Rydberg blockade on a 22-site patch of the maple-leaf lattice, at detuning Δ = 1.5

22 atoms sit on a triangular grid of spacing 1 (dots are empty):
 .   1   2   3   4
   5   6   7   8   .
 9  10   .  11  12
  13  14  15  16  17
 .  18  19  20   .
   .   .  21  22   .
A radius of 1.3 blockades 44 pairs. No such pair may be doubly excited. In units of half the Rabi frequency, H = −Σ σˣᵢ − Δk on the allowed configurations, where k counts excited atoms and Δ = 1.5. Bound the lowest energy E₀.

Bounds, including those on Hψ/ψ, ⟨k⟩ and the cliques' levels, are rounded outwards (lower ones down, upper ones up). Widths come from the printed bounds.

Keeping the blockade only inside the cliques {1,2,6}, {3,4}, {5,9,10}, {7,8,11}, {12,16,17}, {13,14,18}, {15,19}, {20,21,22} enlarges the space, which can only lower the energy. Each clique is then a superatom whose drive grows as √size, with lowest level −(1.5 + √(2.25 + 4×3))/2 > −2.638 and −(1.5 + √(2.25 + 4×2))/2 > −2.351, so E₀ ≥ −6×2.638 − 2×2.351 = −20.53.

Off-diagonal elements are ≤ 0, so E₀ ≥ min Hψ/ψ for any ψ > 0 (Barta). The N(k) configurations with k excitations leave at most F(k) atoms free to be excited. Take ψ = 0.93ᵏ. Then Hψ/ψ (last column) is lowest for an excited set that leaves the most free:
k | N | such a set | its free atoms | F | −k/0.93 − 1.5k − 0.93F ≥
0 | 1 | {} | {1…22} | 22 | −20.46
1 | 22 | {4} | {1,2,5,6,7,9…22} | 19 | −20.25
2 | 187 | {4,17} | {1,2,5,6,7,9,10,11,13,14,15,18…22} | 16 | −20.04
3 | 783 | {1,4,7} | {9,10,12…22} | 13 | −19.82
4 | 1714 | {1,4,7,9} | {12,14…22} | 10 | −19.61
5 | 1929 | {1,4,7,9,12} | {14,15,18…22} | 7 | −19.39
6 | 1024 | {1,4,7,9,12,18} | {15,20,21,22} | 4 | −19.18
7 | 210 | {1,4,7,9,12,15,18} | {21,22} | 2 | −19.89
8 | 9 | {1,4,7,9,12,15,18,21} | {} | 0 | −20.61
So this ψ gives E₀ ≥ −20.61. From above, ψ = 1ᵏ weights the rows by N×1ᵏ ≈ 1, 22, 187, 783, 1714, 1929, 1024, 210, 9. The unrounded weights give ⟨k⟩ ≥ 4.581, so E₀ ≤ −(1.5 + 2/1)⟨k⟩ ≤ −16.03.

Now let ψ be any function of k. Barta gives E₀ ≥ −19.53 if every ratio r(k) = ψ(k+1)/ψ(k) has F(k)r(k) ≤ 19.53 − 1.5k − k/r(k−1). Rounding each down:
  r(0) = 19.53/22 → 0.887
  r(1) = (19.53 − 1.5 − 1/0.887)/19 → 0.889
  r(2) = (19.53 − 3 − 2/0.889)/16 → 0.892
  r(3) = (19.53 − 4.5 − 3/0.892)/13 → 0.897
  r(4) = (19.53 − 6 − 4/0.897)/10 → 0.907
  r(5) = (19.53 − 7.5 − 5/0.907)/7 → 0.931
  r(6) = (19.53 − 9 − 6/0.931)/4 → 1.021
  r(7) = (19.53 − 10.5 − 7/1.021)/2 → 1.086
and finally 19.53 − 12 − 8/1.086 ≈ 0.16 ≥ 0. This is a tridiagonal eigenproblem with squared off-diagonals (k+1)F(k) = 22, 38, 48, 52, 50, 42, 28, 16. Rayleigh's upper bound replaces F(k) by its mean (k+1)N(k+1)/N(k), giving 22, 2²×187/22 ≈ 34.0, 3²×783/187 ≈ 37.7, 4²×1714/783 ≈ 35.0, 5²×1929/1714 ≈ 28.1, 6²×1024/1929 ≈ 19.1, 7²×210/1024 ≈ 10.0, 8²×9/210 ≈ 2.74.

Barta's and Rayleigh's bounds, each optimized separately, with parameters counted after symmetry and widths relative to the 5.2704 that driving provably gains below −12:
  ψ(k), from the two tridiagonal eigenvalues (8 parameters): [−19.5210, −16.1228], 64%
  a factor per excited atom (22 parameters, 0.1 s): [−19.7585, −17.2401], 48%
  × a function of k (29 parameters, 0.2 s): [−18.8279, −17.2442], 30%
  × a factor per free atom (48 parameters, 1 s): [−17.6622, −17.2656], 7.5%
  × pair factors at distance 2 in the blockade graph (96 parameters, 10 s): [−17.4732, −17.2672], 3.9%
  eigenvector (all 5879 configurations): [−17.2705, −17.2704]

Eigenvectors also give E₀ ≥ −15.8782 at Δ = 1.25 and −18.7741 at 1.75. By concavity in Δ, the ground state's ⟨k⟩ lies between 4(17.2704 − 15.8782) = 5.5688 and 4(18.7741 − 17.2704) = 6.0148.